Anisotropic two-photon Rabi model: which of two sectors lies lower

A doublet (σz = ±1, σ₊ = σ₋† = |↑⟩⟨↓|) couples to an untruncated oscillator a. In units of a's quantum,
H = a†a + 0.25σz + 0.25(a²σ₊ + a†²σ₋) + 0.6(a†²σ₊ + a²σ₋).
E₁ is the lowest energy among the states that H connects to |0,↓⟩ (no quanta), and E₂ the same for |1,↑⟩. Enclose E₂ − E₁.

Bounds are rounded outwards (lower ones down, upper ones up), and pivots are rounded down. Gaps come from the printed numbers.

First sector. a²σ₊ annihilates |0,↓⟩, and a†²σ₊ and a†²σ₋ alternately generate |0,↓⟩, |2,↑⟩, |4,↓⟩, |6,↑⟩, |8,↓⟩, …. In this chain d(n) = ⟨n|H|n⟩ and β(n) = ⟨n−1|H|n⟩², counting sites from 0.
|4j,↓⟩: d(2j) = 4j − 0.25, β(2j) = 0.0625(4j)(4j−1).
|4j+2,↑⟩: d(2j+1) = (4j+2) + 0.25 = 4j + 2.25, β(2j+1) = 0.36(4j+2)(4j+1).
Thus d = −0.25, 2.25, 3.75, 6.25, 7.75, 10.25, 11.75, 14.25, … and β = 0, 0.72, 0.75, 10.8, 3.5, 32.4, 8.25, 65.52, ….

Second sector. a²σ₋ annihilates |1,↑⟩, and a†²σ₋ and a†²σ₊ alternately generate |1,↑⟩, |3,↓⟩, |5,↑⟩, |7,↓⟩, |9,↑⟩, ….
|4j+1,↑⟩: d(2j) = (4j+1) + 0.25 = 4j + 1.25, β(2j) = 0.36(4j+1)(4j).
|4j+3,↓⟩: d(2j+1) = (4j+3) − 0.25 = 4j + 2.75, β(2j+1) = 0.0625(4j+3)(4j+2).
Thus d = 1.25, 2.75, 5.25, 6.75, 9.25, 10.75, 13.25, 14.75, … and β = 0, 0.375, 7.2, 2.625, 25.92, 6.875, 56.16, 13.125, ….

In the first sector, ψ = (20, −7, 2, −1) has Σψ² = 454 and Σdψ² = −100 + 110.25 + 15 + 6.25 = 31.5, and the links subtract 2(140√0.72 + 14√0.75 + 2√10.8) ≥ 274.98, so ⟨H⟩ ≤ (31.5 − 274.98)/454 ≤ −0.536. For any weight q > 0, a link can lower the energy by at most qψ(n)² + (β/q)ψ(n−1)², by a completed square. So H ≥ diag R, with R(n) = d(n) − q(n) − β(n+1)/q(n+1) and q(0) = 0. In the second sector, q(2j) = 0.64(4j+1) and q(2j+1) = 0.25(4j+3) give, for n ≥ 1,
R(2j) = 4j + 1.25 − 0.64(4j+1) − 0.25(4j+2) = 0.44j + 0.11,
R(2j+1) = 4j + 2.75 − 0.25(4j+3) − 0.5625(4j+4) = 0.75j − 0.25.
Beyond site 6, R(n) ≥ R(8) = 1.87 ≥ x = 0.428, so there the pivots of H − x, eliminated inwards by p(n) = d(n) − x − β(n+1)/p(n+1), are at least q(n). From q(7) = 3.75, rounding down:
p(6): 12.822 − 13.125/3.75 → 9.322
p(5): 10.322 − 56.16/9.322 → 4.297
p(4): 8.822 − 6.875/4.297 → 7.222
p(3): 6.322 − 25.92/7.222 → 2.732
p(2): 4.822 − 2.625/2.732 → 3.861
p(1): 2.322 − 7.2/3.861 → 0.457
p(0): 0.822 − 0.375/0.457 → 0.001
All are positive, so E₂ ≥ 0.428 > −0.536 ≥ E₁.

Conversely, for E₂, ψ = (38, −50, 34, −19, 13, −6, 3) has Σψ² = 5675 and Σdψ² = 1805 + 6875 + 6069 + 2436.75 + 1563.25 + 387 + 119.25 = 19255.25, and the links subtract 2(1900√0.375 + 1700√7.2 + 646√2.625 + 247√25.92 + 78√6.875 + 18√56.16) ≥ 16737.3, so ⟨H⟩ ≤ (19255.25 − 16737.3)/5675 ≤ 0.444. For E₁, q(2j) = 0.5(4j) and q(2j+1) = 0.8(4j+2) give
R(2j) = 4j − 0.25 − 0.5(4j) − 0.45(4j+1) = 0.2j − 0.7,
R(2j+1) = 4j + 2.25 − 0.8(4j+2) − 0.125(4j+3) = 0.3j + 0.275.
Beyond site 3, R(n) ≥ R(4) = −0.3 ≥ x = −0.541, and from q(4) = 4:
p(3): 6.791 − 3.5/4 → 5.916
p(2): 4.291 − 10.8/5.916 → 2.465
p(1): 2.791 − 0.75/2.465 → 2.486
p(0): 0.291 − 0.72/2.486 → 0.001
Hence 0.964 ≤ E₂ − E₁ ≤ 0.444 + 0.541 = 0.985.

With more digits, and the two gaps' sum relative to the splitting of about 0.977:
last site kept | E₁ | E₂ | both gaps/splitting | decided | time
1 | [−0.548, −0.510] | [0.15, 1.04] | 0.95 | yes | 7 ms
3 | [−0.5398, −0.5369] | [0.32, 0.55] | 0.24 | yes | 6 ms
5 | [−0.53914, −0.53892] | [0.415, 0.456] | 0.042 | yes | 4 ms
8 | [−0.5390873, −0.5390794] | [0.4370, 0.4390] | 0.0021 | yes | 6 ms
11 | [−0.539085221, −0.539085121] | [0.438318, 0.438394] | 7.8e-5 | yes | 6 ms
So 0.977403 ≤ E₂ − E₁ ≤ 0.977480 from the last row, against 1.5 without the coupling. The last row's upper states have ⟨a†a⟩ ≈ 0.281 and ⟨σz⟩ ≈ −0.788, against ⟨a†a⟩ ≈ 3.48 and ⟨σz⟩ ≈ −0.021 (uncertified).

With the couplings scaled by λ:
λ | E₂ − E₁
0.25 | [1.50, 1.51]
0.5 | [1.48, 1.49]
0.75 | [1.37, 1.38]
1 | [0.977, 0.978]